Is the CCSD density matrix that of any state? ClNB⁻ with B–N–Cl at 105°, (10e, 9o)

The model geometry is linear, with these bond lengths in Å: B–N 1.30; N–Cl 1.66. From there the angle B–N–Cl is set to 105°. H is the Coulomb Hamiltonian of 10 electrons in the 9 natural orbitals of a ¹A′ CASSCF/cc-pVDZ solution, with 10 inner orbitals (8 a′, 2 a″) kept full. This finite model is defined by its integrals in double precision, and its lower bounds say nothing about the continuum.

Orbitals (Cs labels; main atomic weights; outer means beyond the valence shells):
1 (a′): on B; B 2s 74%, B 2p 16%
2 (a′): σ(B–N); N 2s 48%, B 2p 35%
3 (a′): on N; N 2p 69%, N 2s 19%
4 (a′): σ(N–Cl); Cl 3p 47%, N 2p 45%
5 (a″): π(B–N); N 2p 71%, B 2p 28%
6 (a″): π*(B–N); B 2p 58%, N 2p 26%, non-valence 16%
7 (a′): σ*(N–Cl); N 2p 47%, Cl 3p 37%
8 (a′): partly outer N p
9 (a′): σ*(B–N); B 2p 43%, N 2s 20%, non-valence 11%

The determinant Φ with occupations |222220000⟩ lies at −538.5386 hartree. E is H's lowest singlet eigenvalue, in millihartree (mEh) from there, and −E will be called the correlation energy. Which positivity conditions do the CCSD moments break, and does that take the CCSD energy below E?

Energy bounds are rounded outwards (lower ones down, upper ones up), and the Hartree–Fock, MP2, CCSD and CCSD(T) energies towards E. The bounds' gaps, and the percentages that follow, come from the printed numbers.

⟨H⟩ is linear in the one- and two-electron density matrices (the moments), so its minimum under conditions that every state obeys is a lower bound, here certified in interval arithmetic. The minimizing moments are called the optimum. With annihilators a, occupations n = a†a and their total N, ⟨B†B⟩ ≥ 0 for any linear combination B of monomials aa (D), a†a† (Q) or a†a (G). For aaa (T1) or a†aa (T2), the three-electron terms cancel in ⟨B†B + BB†⟩ ≥ 0. The moments are spin-invariant, and obey the sum rules ⟨X(N − 10)⟩ = ⟨XS_z⟩ = 0 for X = 1 or a†a.

Full CI (2,744 ¹A′ functions) gives a state Ψ with the leading weights |222220000⟩ 0.947, |222202000⟩ 0.0094, |222020200⟩ 0.0071, |221211010⟩ 0.0058, |212211001⟩ 0.0046, |222111100⟩ 0.0035. Ψ proves E ≤ −118.582 and is numerically exact, so a lower bound's gap to that is its own slack. MP2, CCSD (iterated from the CISD amplitudes) and CCSD(T) are floating-point values for the same H, on the restricted Hartree–Fock solution that Φ relaxes to. Its HOMO–LUMO gap is 0.76 hartree. In mEh from Φ, it lies at −0.771, MP2 at −113.910, CCSD at −117.232 and CCSD(T) at −117.925.

The CCSD moments are symmetrized matrix elements between its left (Λ) and right states. They obey the sum rules and give its energy, but since the two states differ, squares need not be positive. Like the optima, they are uncertified. In this selection, n with no arrow counts both spins, and S is an orbital's spin.
rounded mean of | Ψ | CCSD | DQG+T1+T2 | DQG
n₁ | 1.998 | 1.998 | 1.998 | 1.993
n₂ | 1.985 | 1.985 | 1.985 | 1.980
n₃ | 1.975 | 1.976 | 1.975 | 1.971
n₄ | 1.971 | 1.973 | 1.971 | 1.967
n₅ | 1.961 | 1.962 | 1.960 | 1.954
n₆ | 0.041 | 0.039 | 0.041 | 0.049
n₇ | 0.031 | 0.029 | 0.031 | 0.038
n₈ | 0.023 | 0.022 | 0.023 | 0.027
n₉ | 0.016 | 0.015 | 0.016 | 0.020
a†₆↑a†₆↓a₅↓a₅↑ | −0.098 | −0.098 | −0.099 | −0.102
a†₇↑a†₇↓a₄↓a₄↑ | −0.085 | −0.083 | −0.086 | −0.097
a†₈↑a†₈↓a₃↓a₃↑ | −0.057 | −0.057 | −0.058 | −0.071
S₅·S₆ | −0.011 | −0.010 | −0.010 | −0.010
S₃·S₈ | −0.008 | −0.008 | −0.008 | −0.007

An eigenvalue is the least value of a condition's mean square over B with coefficients of norm 1. For the CCSD moments:
condition | eigenvalue | its operator B
D | −0.00009 | 0.75 a₆↓a₆↑ − 0.53 a₈↓a₈↑ − 0.33 a₇↓a₇↑ + 0.10 a₈↓a₇↑ − 0.10 a₈↑a₇↓ + …
Q | −0.00011 | 0.89 a†₅↑a†₅↓ − 0.37 a†₄↑a†₄↓ − 0.20 a†₃↑a†₃↓ + …
G | −0.00010 | 0.79 a†₅↑a₆↓ + 0.50 a†₄↑a₇↓ + 0.22 a†₃↑a₈↓ + 0.18 a†₃↑a₇↓ − 0.13 a†₄↑a₈↓ + …
T1 | −0.00002 | 0.89 a₆↓a₆↑a₁↑ − 0.22 a₈↓a₈↑a₁↑ − 0.21 a₉↓a₉↑a₁↑ − 0.16 a₉↓a₆↑a₅↑ − 0.10 a₉↓a₇↑a₂↑ + …
T2 | −0.00003 | 0.35 n₆↓a₆↑ − 0.30 n₅↑a₆↑ + 0.27 a†₅↓a₆↓a₅↑ + 0.22 n₉↓a₆↑ + 0.20 n₈↑a₆↑ + …

CCSD violates D, for example on orbitals 3 [on N], 4 [σ(N–Cl)], 7 [σ*(N–Cl)] and 8 [partly outer N p]. Take B₁ = a₄↑a₃↑ and B₂ = a₈↑a₇↑.
rounded mean of | Ψ | CCSD
B₁†B₁ = n₃↑n₄↑ | 0.974209 | 0.975085
B₂†B₂ = n₇↑n₈↑ | 0.001063 | 0.000752
B₁†B₂ = a†₃↑a†₄↑a₈↑a₇↑ | 0.028043 | 0.027595
In the last column the cross term's size exceeds the Cauchy–Schwarz limit √(0.975085×0.000752) = 0.027079. For B = B₁ − 32B₂, ⟨B†B⟩ = 0.975085 + 1024×0.000752 − 64×0.027595 = −0.020947, against 0.267969 in Ψ.

CCSD violates Q, for example on orbitals 3 [on N], 4 [σ(N–Cl)], 5 [π(B–N)], 6 [π*(B–N)] and 8 [partly outer N p]. Take B₁ = a†₆↑a†₈↑, B₂ = a†₃↑a†₅↑ and B₃ = a†₄↑a†₅↑.
rounded mean of | Ψ | CCSD
B₁†B₁ = (1−n₆↑)(1−n₈↑) = 1 − n₆↑ − n₈↑ + n₆↑n₈↑ | 0.969538 | 0.970230
B₂†B₂ = (1−n₃↑)(1−n₅↑) = 1 − n₃↑ − n₅↑ + n₃↑n₅↑ | 0.001356 | 0.000925
B₃†B₃ = (1−n₄↑)(1−n₅↑) = 1 − n₄↑ − n₅↑ + n₄↑n₅↑ | 0.001235 | 0.000741
B₁†B₂ = a₈↑a₆↑a†₃↑a†₅↑ = a†₃↑a†₅↑a₈↑a₆↑ | −0.030216 | −0.029551
B₁†B₃ = a₈↑a₆↑a†₄↑a†₅↑ = a†₄↑a†₅↑a₈↑a₆↑ | 0.012790 | 0.012473
B₂†B₃ = −(1 − n₅↑)a†₄↑a₃↑ | −0.000192 | −0.000185
For B = B₁ + 26B₂ − 8B₃, the last column gives ⟨B†B⟩ = 0.970230 + 676×0.000925 + 64×0.000741 − 52×0.029551 − 16×0.012473 + 416×0.000185 = −0.016306, against 0.269234 in Ψ.

The lower bounds L are:
conditions | L | gap over −E | seconds
DQ | −947.395 | 699% | 0.4
DQG | −134.400 | 13% | 0.7
DQG+T1 | −124.703 | 5.2% | 1.5
DQG+T1+T2 | −119.067 | 0.41% | 15
Each comes with an identity ⟨H⟩ − L = a sum of squares, which holds for any moments that obey the sum rules. Split by condition, the certificates found give, in mEh:
certificate | moments | D | Q | G | T1 | T2 | rounding | ⟨H⟩ − L
DQ | Ψ | 269.595 | 559.217 | – | – | – | 0.001 | 828.813
DQ | CCSD | 270.458 | 559.705 | – | – | – | 0.000 | 830.163
DQG | Ψ | 1.041 | 3.654 | 11.121 | – | – | 0.002 | 15.818
DQG | CCSD | 0.992 | 3.660 | 12.516 | – | – | 0.000 | 17.168
DQG+T1 | Ψ | 0.168 | 0.499 | 2.088 | 3.364 | – | 0.002 | 6.121
DQG+T1 | CCSD | 0.115 | 0.454 | 3.794 | 3.107 | – | 0.001 | 7.471
DQG+T1+T2 | Ψ | 0.001 | 0.006 | 0.145 | 0.000 | 0.331 | 0.002 | 0.485
DQG+T1+T2 | CCSD | 0.000 | 0.012 | 0.808 | 0.000 | 1.013 | 0.002 | 1.835

CCSD is at least 1.350 mEh above E (about 1.1% of −E), although no state has its moments. CCSD(T) is at least 0.657 mEh above E (about 0.55% of −E). MP2 is at least 4.672 mEh above E (about 3.9% of −E).